Bazley's bounds for two anyons with statistics parameter 1/3 in a trap, with van der Waals repulsion

Two anyons in a plane gain the phase exp(iπα), α = 1/3, on exchange, and their wavefunction vanishes at contact. They have H = ½(p₁² + p₂² + r₁² + r₂²) + V in oscillator units, with V = 100/r⁶ at distance r. E is the second level with relative angular momentum 2 + α and an unexcited centre of mass.

Bounds are rounded outwards (lower ones down, upper ones up). Gaps come from the printed numbers.

Write the state as f(r) times the free r^(7/3) exp(−r²/4). On f, H = 13/3 + K + V, and means ⟨…⟩ have the weight r^(17/3) exp(−r²/2). Here Krᵏ = k rᵏ − k(k + 14/3) rᵏ⁻², so Kr² = −40/3 + 2r². ⟨Krᵏ⟩ = 0 gives ⟨r⁻⁶⟩ = 27/224, ⟨r⁻⁴⟩ = 9/112, ⟨r⁻²⟩ = 3/14, ⟨r²⟩ = 20/3, ⟨r⁴⟩ = 520/9, ⟨r⁶⟩ = 16640/27, ⟨r⁸⟩ = 632320/81 and ⟨r¹⁰⟩ = 27822080/243.

K has eigenfunctions f₀ = 1 and f₁ = 1 − (3/20)r², at 0 and 2, and ⟨f₁²⟩ = ⟨1 − (3/10)r² + (9/400)r⁴⟩ = 1 − 2 + 13/10 = 3/10. If P projects on the first n, Schwarz's inequality gives Bazley's V ≥ P(PV⁻¹P)⁻¹P. K plus this smaller operator is an n × n matrix with all other levels untouched, so its levels are lower bounds. V⁻¹ = r⁶/100 needs
⟨f₀|r⁶|f₀⟩ = ⟨r⁶⟩ = 16640/27
⟨f₀|r⁶|f₁⟩ = ⟨r⁶ − (3/20)r⁸⟩ = 16640/27 − 31616/27 = −1664/3
⟨f₁|r⁶|f₁⟩ = ⟨r⁶ − (3/10)r⁸ + (9/400)r¹⁰⟩ = 16640/27 − 63232/27 + 347776/135 = 38272/45.
Normalized, V⁻¹ ≈ [[6.163, −10.13], [−10.13, 28.35]], which is inverted before rounding.
For n = 2, inverting and adding K gives [[0.393, 0.140], [0.140, 2.085]], with second eigenvalue 1.239 + √(0.846² + 0.140²) ≈ 2.097 < 4, so E − 13/3 ≥ 2.096.

From above, ⟨1/r⁶ − (3/20)/r⁴⟩ = 27/224 − 27/2240 = 243/2240 and ⟨1/r⁶ − (3/10)/r⁴ + (9/400)/r²⟩ = 27/224 − 27/1120 + 27/5600 = 81/800 give the Ritz matrix [[12.054, 19.806], [19.806, 35.750]], with second eigenvalue 23.902 + √(11.848² + 19.806²) ≈ 46.981. Here are the bounds on E − 13/3, with gaps relative to V's shift of this level, about 1.06.
n | lower | upper | gap
2 | 2.096 | 46.982 | 4235%
3 | 2.365 | 3.209 | 80%
4 | 2.701 | 3.209 | 48%
8 | 3.050 | 3.097 | 4.4%
16 | 3.0582 | 3.0677 | 0.90%
32 | 3.06474 | 3.06503 | 0.027%
Inner projections and Rayleigh–Ritz on 24 powers of r, odd ones included (0.24 s), give 3.064923 ≤ E − 13/3 ≤ 3.064936. Altogether 7.398256 ≤ E ≤ 7.398270.